How a potential on H polarizes the rest of germylene

Germylene, GeH₂, lies in the yz plane, with z pointing from Ge along the bisector of its two equal bonds. It has Ge–H = 1.60 Å and ∠HGeH = 91°. Ĥ is the Coulomb Hamiltonian of 6 electrons (28 more are frozen) in 6 orbitals: 8a₁² 4b₂² 9a₁² of Hartree–Fock (RHF) in cc-pVDZ, and the 3 virtual combinations closest to the STO-3G space. Its rounded integrals define a finite-basis problem, not the continuum one. Energies are in Eh, with totals counted from E(RHF) = −2076.444 Eh. The Fock levels are 8a₁ −0.673 (67% on Ge), 4b₂ −0.435 (62% on H), 9a₁ −0.337 (79% on Ge), 4b₁ 0.094 (100% on Ge), 5b₂ 0.347 (62% on Ge) and 10a₁ 0.446 (54% on Ge). Percentages are uncertified weights of orbitals on sets of like atoms and, below, of vectors in excitations i → a of the RHF determinant (only the largest are listed).

ψ is the lowest of 56 ¹A₁ states (in C₂v), with energy E₀. Let O_b be the number of valence electrons on atom b, in Löwdin-orthogonalized projections of the valence STO-3G functions. Adding −εO_a to Ĥ, where a is one of the H atoms, changes ⟨O_b⟩ by εR_b to first order. Bound R_b, first when b is one of the H atoms, 2 bonds away. Bounds are rounded outwards. Widths are taken from the printed bounds; other table entries, intermediate steps and diagnostics use unrounded values.

As an exception, the self-response's ratio to the uncoupled one comes from the printed numbers. Its range is rounded outwards.

R_b = 2⟨f|K⁻¹|g⟩, where K = Ĥ − E₀, and f and g are the parts of O_aψ and O_bψ orthogonal to ψ. An untimed diagonalization, then verified, supplies ψ and the gap in K ⪰ Δ for each symmetry in which f has a part:
symmetry | states | lowest state | Δ | f consists of | ‖f‖ | ‖g‖ | ⟨f, g⟩
¹A₁ | 55 | 90% 9a₁² → 4b₁² | 0.336 | 46% 4b₂ → 5b₂ and 31% 8a₁ → 10a₁ | 0.4339 | 0.4339 | 0.1882
¹B₂ | 44 | 50% 4b₂ 9a₁ → 4b₁² | 0.415 | 55% 4b₂ → 10a₁ and 26% 8a₁ → 5b₂ | 0.4452 | 0.4452 | −0.1982

For any x and y, with residuals r = f − Kx and s = g − Ky, J = ⟨f, y⟩ + ⟨x, s⟩ is off by ⟨r|K⁻¹|s⟩. As ‖2K⁻¹ − 1/Δ‖ ≤ 1/Δ, R_b lies in 2J + (⟨r, s⟩ ± ‖r‖‖s‖)/Δ, summed over symmetries (Barnsley–Robinson). With x = y = 0 this is (0.1882 ± 0.4339×0.4339)/0.336 + (−0.1982 ± 0.4452×0.4452)/0.415 ≈ [−0.96, 1.13]. Taking x = f/ω, with f's mean excitation energy ω = 0.671 and 0.642, and y likewise, gives −0.0562 + (0.006709 ± 0.08191×0.08191)/0.336 + (−0.003249 ± 0.05700×0.05700)/0.415 ≈ [−0.072, −0.016]. Later rows make J stationary in larger spaces: the span of O_cψ over all atoms c, or excitations of the determinant. Widths are relative to the uncertified R_b = −0.0485.
x and y | dimension | ms | 2J | centre shift | ± | R_b | relative width | R_a
x = y = 0 | 0 | 0.7 | 0 | 0.083 | 1.038 | [−0.96, 1.13] | 4310% | [0.00, 2.08]
x ∝ f, y ∝ g | 2 | 0.6 | −0.0562 | 0.0121 | 0.0278 | [−0.072, −0.016] | 115% | [1.178, 1.234]
span of all O_cψ | 2 | 1 | −0.0562 | 0.0121 | 0.0278 | [−0.072, −0.016] | 115% | [1.178, 1.234]
singles | 6 | 1 | −0.053 | 0.031 | 0.194 | [−0.22, 0.18] | 825% | [1.10, 1.50]
up to doubles | 33 | 1 | −0.052 | 0.029 | 0.16 | [−0.19, 0.14] | 680% | [1.12, 1.45]
up to triples | 65 | 1 | −0.0489 | 0.0017 | 0.0058 | [−0.054, −0.041] | 27% | [1.202, 1.214]
up to quadruples | 92 | 1 | −0.04869 | 0.00091 | 0.00299 | [−0.0508, −0.0447] | 13% | [1.2032, 1.2092]
up to quintuples | 98 | 1 | −0.0484998 | 0.0000298 | 0.0000298 | [−0.048500, −0.048440] | 0.12% | [1.204138, 1.204199]

The 2 vectors made from the correlated ψ give an interval 5.9 times narrower than the 33 excitations of the determinant.

For all atoms, beside the uncertified sum over uncoupled RHF orbitals:
b | bonds from H | ⟨f, g⟩ | uncoupled | x ∝ f, y ∝ g | span of all O_cψ | up to quintuples | first of all the trial spaces to fix the sign
H | 0 | 0.3864 | 1.123 | [1.178, 1.234] | [1.178, 1.234] | [1.204138, 1.204199] | x ∝ f, y ∝ g
Ge | 1 | −0.3765 | −1.121 | [−1.202, −1.121] | [−1.202, −1.121] | [−1.15576, −1.15563] | x ∝ f, y ∝ g
H | 2 | −0.0099 | −0.002 | [−0.072, −0.016] | [−0.072, −0.016] | [−0.048500, −0.048440] | x ∝ f, y ∝ g

Alternation of the sign with the number of bonds provably fails at the H 2 bonds away. By the best bounds on R_a, the self-response is 1.07 to 1.08 times the uncoupled one.